Delsarte–Yudin and Cohn–Woo three-point bounds for 31 particles on the sphere S³ with the Riesz repulsion 1/r^(3/2)

N = 31 classical particles lie on the unit sphere in ℝ⁴, and r is the chord between two. The energy E sums 1/r^(3/2) over all 465 pairs, and E₀ is its minimum.

Bounds are rounded outwards (lower ones down, upper ones up). The percentages that pairs and triples leave or close come from the printed bounds.

With t = x·y = 1 − r²/2, a pair has f(t) = 1/(2 − 2t)^(3/4). The zonal polynomials of S³ are P₁ = t, P₂ = (4t² − 1)/3, P₃ = 2t³ − t, P₄ = (16t⁴ − 12t² + 1)/5, P₅ = (16t⁵ − 16t³ + 3t)/3, P₆ = (64t⁶ − 80t⁴ + 24t² − 1)/7, P₇ = 16t⁷ − 24t⁵ + 10t³ − t, … By the addition theorem, each structure factor S_k = 1 + (2/31) Σ_pairs P_k(t) is a sum of squares. For h = Σ c_k P_k,
E = 480.5 c₀ − 15.5 h(1) + Σ_pairs (f − h) + 15.5 Σ_(k≥1) c_k S_k,
so E₀ ≥ 480.5 c₀ − 15.5 h(1) if h ≤ f and c₁, c₂, … ≥ 0.

Where should h touch f? The uniform moments are ⟨t^j⟩ = 0, 1/4, 0, 1/8, 0, 5/64, 0, … If S₁ to S_m vanished, a particle's 30 partners would have Σ t^j = 31⟨t^j⟩ − 1 = −1, 27/4, −1, 23/8, −1, 91/64, −1, … up to j = m. Rule m, the Gauss or Radau quadrature for these sums, puts w partners at each root t of a polynomial. As f's derivatives are nonnegative, its Hermite interpolant there is an h ≤ f. Each has c_k ≥ 0, and proves E₀ ≥ 15.5 Σ w f. The last column is the rule's own 1 + Σ w P_(m+1)(t), which no real configuration can make negative. All entries are calculated from the unrounded t and w.
m | polynomial | t (w) | f(t) | lower bound | S_(m+1)
1 | 30t + 1 | −1/30 (30) | 0.5802 | 269.7 | −9.0
2 | (t + 1)(116t − 23) | −1 (5.8), 0.198 (24.2) | 0.3536, 0.7018 | 295.0 | −9.2
3 | 104t² + 12t − 23 | −0.531 (14.23), 0.416 (15.77) | 0.4319, 0.8902 | 312.86 | −4.1
4 | (t + 1)(138t² − 22t − 23) | −1 (1.92), −0.336 (15.62), 0.496 (12.46) | 0.3536, 0.4784, 0.9935 | 318.21 | −3.3
5 | 34t³ + 12t² − 13t − 2 | −0.756 (6.04), −0.143 (13.82), 0.546 (10.15) | 0.3898, 0.5380, 1.074 | 320.633 | −0.26
6 | (t + 1)(176t³ + 54t² − 66t − 9) | −1 (0.24), −0.726 (6.22), −0.129 (13.52), 0.548 (10.02) | 0.3536, 0.3948, 0.5431, 1.078 | 320.715 | 4.0
At m = 7, 16t⁴ + 160t³ + 48t² − 60t − 9 has a root outside (−1, 1). Rule 6 has S₈ = 3.0, S₉ = −2.0, S₁₀ = 0.69, S₁₁ = 1.0, S₁₂ = 1.1. Imposing S_k ≥ 0 up to k = 22 gives 320.862.

For an explicit h of degree 6, round the nodes to −1, −0.75, −0.75, −0.15, −0.15, 0.55, 0.55 (doubled where h is tangent). Calculated unrounded and shown to 5 decimals, f's divided differences are
order 0: 0.35355, 0.39079, 0.39079, 0.53543, 0.53543, 1.08223, 1.08223
order 1: 0.14897, 0.16748, 0.24106, 0.34919, 0.78114, 1.80371
order 2: 0.07407, 0.12263, 0.18022, 0.61706, 1.46082
order 3: 0.05713, 0.09599, 0.33603, 1.20538
order 4: 0.04571, 0.18465, 0.66873
order 5: 0.08963, 0.37237
order 6: 0.18241
h = 0.35355 + 0.14897(t + 1) + 0.07407(t + 1)(t + 0.75) + 0.05713(t + 1)(t + 0.75)² + 0.04571(t + 1)(t + 0.75)²(t + 0.15) + 0.08963(t + 1)(t + 0.75)²(t + 0.15)² + 0.18241(t + 1)(t + 0.75)²(t + 0.15)²(t − 0.55)
= 0.59393 + 0.43628t + 0.35434t² + 0.37369t³ + 0.53291t⁴ + 0.50006t⁵ + 0.18241t⁶
= 0.76338 + 0.7794 P₁ + 0.64247 P₂ + 0.43688 P₃ + 0.23779 P₄ + 0.09376 P₅ + 0.01995 P₆.
Here f − h = (t + 1)(t + 0.75)²(t + 0.15)²(t − 0.55)² f⁽⁷⁾(ξ)/5040 ≥ 0, h(1) = 2.97363 and E₀ ≥ 320.71.

Could real particles follow rule 6? Call its shells A, B, C, D. The polynomials ℓ_a = Σ ℓ_ak P_k that are 1 on shell a and 0 on the others are −0.0692 − 0.3385 P₁ − 0.6231 P₂ − 1.3538 P₃, 0.3584 + 0.0488 P₁ + 2.0885 P₂ + 2.3981 P₃, 0.2933 − 0.7958 P₁ − 2.5081 P₂ − 1.419 P₃, 0.4175 + 1.0854 P₁ + 1.0427 P₂ + 0.3748 P₃. Sums of their products would be uniform averages, so a pair in shell c, at t, would carry 31 Σ ℓ_ak ℓ_bk P_k(t)/n_k − ℓ_a(1)δ_bc − ℓ_b(1)δ_ac triangles with the other sides a and b, where n_k = 1, 4, 9, 16 counts harmonics. The table uses the unrounded t and ℓ, and takes each triangle on one of its sides.
ab on c | Gram determinant | count
AA on A | −4 | 1.816
AB on A | −2.98 | −3.727
AC on A | −1.274 | 3.373
AD on A | −0.204 | −2.224
BB on A | −2.11 | 7.846
BC on A | −0.731 | −7.889
BD on A | −0.032 | 9.988
CC on A | −0.066 | 15.524
CD on A | −0.176 | 2.513
DD on A | −1.201 | −0.254
BB on B | −1.348 | −0.705
BC on B | −0.207 | 1.496
BD on B | 0.223 | 4.126
CC on B | 0.416 | 6.961
CD on B | 0.258 | 5.367
DD on B | −0.564 | 0.147
CC on C | 0.946 | 4.634
CD on C | 0.685 | 4.412
DD on C | 0.306 | 3.099
DD on D | 0.428 | 4.757
The count is negative for AB on A, AD on A, BC on A, DD on A and BB on B. The count is positive, although a negative determinant forbids the triangle, for AA on A, AC on A, BB on A, BD on A, CC on A, CD on A, BC on B and DD on B.

For three distinct particles x, y, z let u = x·y, v = x·z, p = y·z − uv and q = (1 − u²)(1 − v²). The zonal polynomials of the azimuths about x become Q₀ = 1, Q₁ = p, Q₂ = (3p² − q)/2, Q₃ = (5p³ − 3pq)/2, Q₄ = (35p⁴ − 30p²q + 3q²)/8, Q₅ = (63p⁵ − 70p³q + 15pq²)/8, … Averaged over triples, M_k[i, j] = 29⟨u^i v^j Q_k⟩ + ⟨u^(i+j) (1 − u²)^k⟩ is positive semidefinite, by the same addition theorem, and the Gram determinant requires q ≥ p². A semidefinite program adds this up to total degree D, and interval arithmetic verifies its bound.
D | moments | nearest shells t (w) with w > 0.06, uncertified | lower bound | seconds
12 | 101 | …, −0.47 (2.7), −0.26 (4), −0.05 (8.9), 0.55 (9.4), 0.61 (0.3) | 320.883 | 0.7
14 | 146 | …, −0.26 (7.1), −0.02 (6.9), 0.23 (0.5), 0.55 (9.1), 0.63 (0.3) | 320.966 | 3.1
16 | 203 | …, −0.14 (8.4), 0.08 (3.3), 0.36 (0.5), 0.56 (9), 0.64 (0.1) | 321.022 | 12

The best of 1000 numerical descents has, numerically, 8 kinds of site, with t from −0.908 to 0.652. Its verified energy gives 321.022 ≤ E₀ ≤ 321.463. Random positions average 401.28, so the correlation energy (the amount that the upper bound saves) is 79.82. Pairs alone leave 0.75% of the correlation energy. Triples close 3.5% of that at D = 12, 17.3% at D = 14 and 26.6% at D = 16, leaving 0.55%.

At D = 14 the gain over pairs (uncertified) falls to 3% without M₁, 46% without M₂, 37% without M₃, 94% without M₄ and 59% without M₅. It stays above 95% without any one of q ≥ p² and M₀. These tests don't cover the other constraints. At D = 16, S₁ to S₁₀ are 0, 0, 0, 0.0030, 0.00019, 0.40, 3.7, 1.6, 0.19, 0.35 in the relaxed optimum (where 0 means under 10⁻⁴) and 6.8×10⁻⁸, 7.7×10⁻⁵, 0.0092, 0.0073, 0.038, 0.69, 3.2, 1.4, 0.50, 0.38 in the trial. On the trial, the certificate's slack comes from penalized triangles (37%), M₄ (18%), M₅ (11%), M₃ (11%), M₂ (10%), M₁ (7%) and smaller terms (6%). No pair's slack can exceed the gap, so interval bounds on it show that a ground state has every r ≥ 0.39.